Testing the textbook uncertainty estimate for a Coulomb-plus-linear potential in three dimensions

(a) A particle in three dimensions has H = −∇² + V with V = r/4 − 16/r (ħ²/2m = 1). E₀ is its lowest energy with angular momentum ℓ = 1. The kinetic energy here is at least (25/4)/⟨r²⟩. Let C be the minimum over s > 0 of F = 25/(4s²) + V(s). Prove or refute the claim E₀ ≥ C.
(b) As in (a), with V = r − 16/r.
(c) As in (a), with V = 2r − 16/r.

Bounds, including those on C, are rounded outwards (lower ones down, upper ones up). Gaps and percentages come from the rounded numbers as printed.

(a) Writing ψ = rYf(r), with Y a spherical harmonic, makes f a radial function in 5 dimensions, with ∇²f = f″ + 4f′/r and weight r⁴.

Jensen's inequality would settle it if V were convex in r², but r/4 and −16/r are concave in it. Here F = s/4 − 16/s + 25/(4s²), and
  s²(F + 61/6) = s³/4 + 61s²/6 − 16s + 25/4 = (s − 2/3)²(s/4 + 25/6) + (19/3)(s − 5/6)² ≥ 0
while F(3/4) = 3/16 − 64/3 + 100/9 = −1445/144 < −10.03472. So C is at most that, and at least −61/6 > −10.16667.

The state f = e^(−ar) has ⟨rⁿ⁺¹⟩/⟨rⁿ⟩ = (n + 5)/(2a), and kinetic energy a². So ⟨H⟩ = a² + 5/(8a) − 8a, which has a minimum near a = 4.02, and a = 4 gives E₀ ≤ 16 + 5/32 − 32 = −507/32 = −15.84375. That is less than C, so the claim is false.

A valid lower bound. For real W(r), integrating ‖f′ + Wf‖² by parts gives H = A†A + U, with A = d/dr + W and U = V + div W − W², where div W = W′ + 4W/r (it is enough to treat f that vanish near r = 0). As A†A ≥ 0, E₀ ≥ inf U, and a number lies under U if the difference can be written with no negative term. With W = a, U = r/4 − a² + (4a − 16)/r, and inf U is largest near a = 4.02. For W = 401/100,
  div W = 401/(25r) and W² = 160801/10000
  U = r/4 − 160801/10000 + 1/(25r)
  r(U + 31761/2000) = r²/4 − 499r/2500 + 1/25 = (1/4)(r − 2/5)² + r/2500 ≥ 0
so E₀ ≥ −31761/2000 = −15.8805.

So −15.88050 ≤ E₀ ≤ −15.84375, a gap of 0.23% of the kinetic energy (16.2). Numerically (uncertified) E₀ ≈ −15.844202. On the same scale the lower bound misses it by 0.22%, and the upper by 0.0028%. C ≈ −10.045602 lies above the numerical E₀ by 36% of that scale.

(b) Jensen's inequality would settle it if V were convex in r², but r and −16/r are concave in it. Here F = s − 16/s + 25/(4s²), and
  s²(F + 19/2) = s³ + 19s²/2 − 16s + 25/4 = (s − 3/4)²(s + 175/16) + (1/16)(s − 5/4)² ≥ 0
while F(3/4) = 3/4 − 64/3 + 100/9 = −341/36 < −9.472. So C is at most that, and at least −19/2 = −9.5.

The state f = e^(−ar) has ⟨rⁿ⁺¹⟩/⟨rⁿ⟩ = (n + 5)/(2a), and kinetic energy a². So ⟨H⟩ = a² + 5/(2a) − 8a, which has a minimum near a = 4.08, and a = 4 gives E₀ ≤ 16 + 5/8 − 32 = −123/8 = −15.375. That is less than C, so the claim is false.

A valid lower bound. With W = a, U = r − a² + (4a − 16)/r, and inf U is largest near a = 4.06. For W = 65/16,
  div W = 65/(4r) and W² = 4225/256
  U = r − 4225/256 + 1/(4r)
  r(U + 3969/256) = r² − r + 1/4 = (r − 1/2)² ≥ 0
so E₀ ≥ −3969/256 > −15.504.

So −15.504 ≤ E₀ ≤ −15.375, a gap of 0.78% of the kinetic energy (16.6). Numerically (uncertified) E₀ ≈ −15.3820. On the same scale the lower bound misses it by 0.73%, and the upper by 0.042%. C ≈ −9.4726 lies above the numerical E₀ by 36% of that scale.

(c) Jensen's inequality would settle it if V were convex in r², but 2r and −16/r are concave in it. Here F = 2s − 16/s + 25/(4s²), and
  s²(F + 35/4) = 2s³ + 35s²/4 − 16s + 25/4 = (s − 3/4)²(2s + 31/4) + 4(s − 11/16)² ≥ 0
while F(2/3) = 4/3 − 24 + 225/16 = −413/48 < −8.60. So C is at most that, and at least −35/4 = −8.75.

The state f = e^(−ar) has ⟨rⁿ⁺¹⟩/⟨rⁿ⟩ = (n + 5)/(2a), and kinetic energy a². So ⟨H⟩ = a² + 5/a − 8a, which has a minimum near a = 4.15, and a = 4 gives E₀ ≤ 16 + 5/4 − 32 = −59/4 = −14.75. That is less than C, so the claim is false.

A valid lower bound. With W = a, U = 2r − a² + (4a − 16)/r, and inf U is largest near a = 4.12. For W = 25/6,
  div W = 50/(3r) and W² = 625/36
  U = 2r − 625/36 + 2/(3r)
  r(U + 181/12) = 2r² − 41r/18 + 2/3 = 2(r − 41/72)² + 47/2592 ≥ 0
so E₀ ≥ −181/12 > −15.09.

So −15.09 ≤ E₀ ≤ −14.75, a gap of 2.0% of the kinetic energy (17.2). Numerically (uncertified) E₀ ≈ −14.777. On the same scale the lower bound misses it by 1.8%, and the upper by 0.16%. C ≈ −8.730 lies above the numerical E₀ by 35% of that scale.